Onsager's bound for 200 ions in a quartic trap

200 classical point ions move in three dimensions, each of charge q = 1. A pair at distance r has the energy qq′/r, and the trap gives each particle ρ⁴/4 + ρ²/2, where ρ is its distance from the centre. Enclose the lowest energy E₀.

Bounds are rounded outwards (lower ones down, upper ones up). Gaps come from the printed bounds.

Onsager's idea is to smear each charge over a ball of radius a. By Newton's theorem that can only lower the repulsions, and it adds the self-energy 3q²/(5a). The result is a charged fluid, whose energy is convex in its density, so it can't lie below the fluid's equilibrium.

Averaging over the ball takes ρ² to ρ² + (3/5)a² and ρ⁴ to ρ⁴ + 2a²ρ² + (3/7)a⁴. With a = 0.46 (the best in a scan by steps of 0.01), a ball in the well W = ρ⁴/4 + 0.7884ρ²/2 thus has the true trap energy plus 0.054845. In equilibrium Gauss's law puts the charge y = ρ²W′ = ρ⁵ + 0.7884ρ³ within ρ, so the fluid runs from ρ = 0 to R = 2.83179, where y = 200. Its energy ∫ (y/ρ + W) dy is the rise of 0.694444ρ⁹ + 1.26707ρ⁷ + 0.559417ρ⁵ between them, which is 10083.8 with the unrounded edges and coefficients. Correcting 200 trap energies, and removing 200 self-energies of 1.3043, gives E₀ ≥ 9811.9. These other radii do worse:
a | coefficient of ρ²/2 | outer edge | self-energy | lower bound
0.16 | 0.9744 | 2.819 | 3.75 | 9436
0.26 | 0.9324 | 2.822 | 2.3077 | 9699
0.36 | 0.8704 | 2.826 | 1.6667 | 9789
0.56 | 0.6864 | 2.839 | 1.0714 | 9796
0.66 | 0.5644 | 2.847 | 0.9091 | 9755
0.86 | 0.2604 | 2.867 | 0.6977 | 9617
In every row, the inner edge is 0.

The best of 53 numerical descents gives 9811.9 ≤ E₀ ≤ 9822.1. Its particles lie at these ρ:
fluid | crystal | 2a | median distance to the nearest particle
0.00–2.83 | 4 at 0.86–0.87, 48 at 1.75–1.88, 148 at 2.49–2.57 | 0.92 | 0.75

Overlapping balls account for 10.3% of the gap (uncertified, from unrounded values): 558 pairs within 0.92, the closest at 0.72. The rest is the smeared crystal's energy above the fluid's. Relative to the correlation energy, 380.4, by which the crystal undercuts the 10202.5 of a fluid in the true trap, the gap is 2.7%.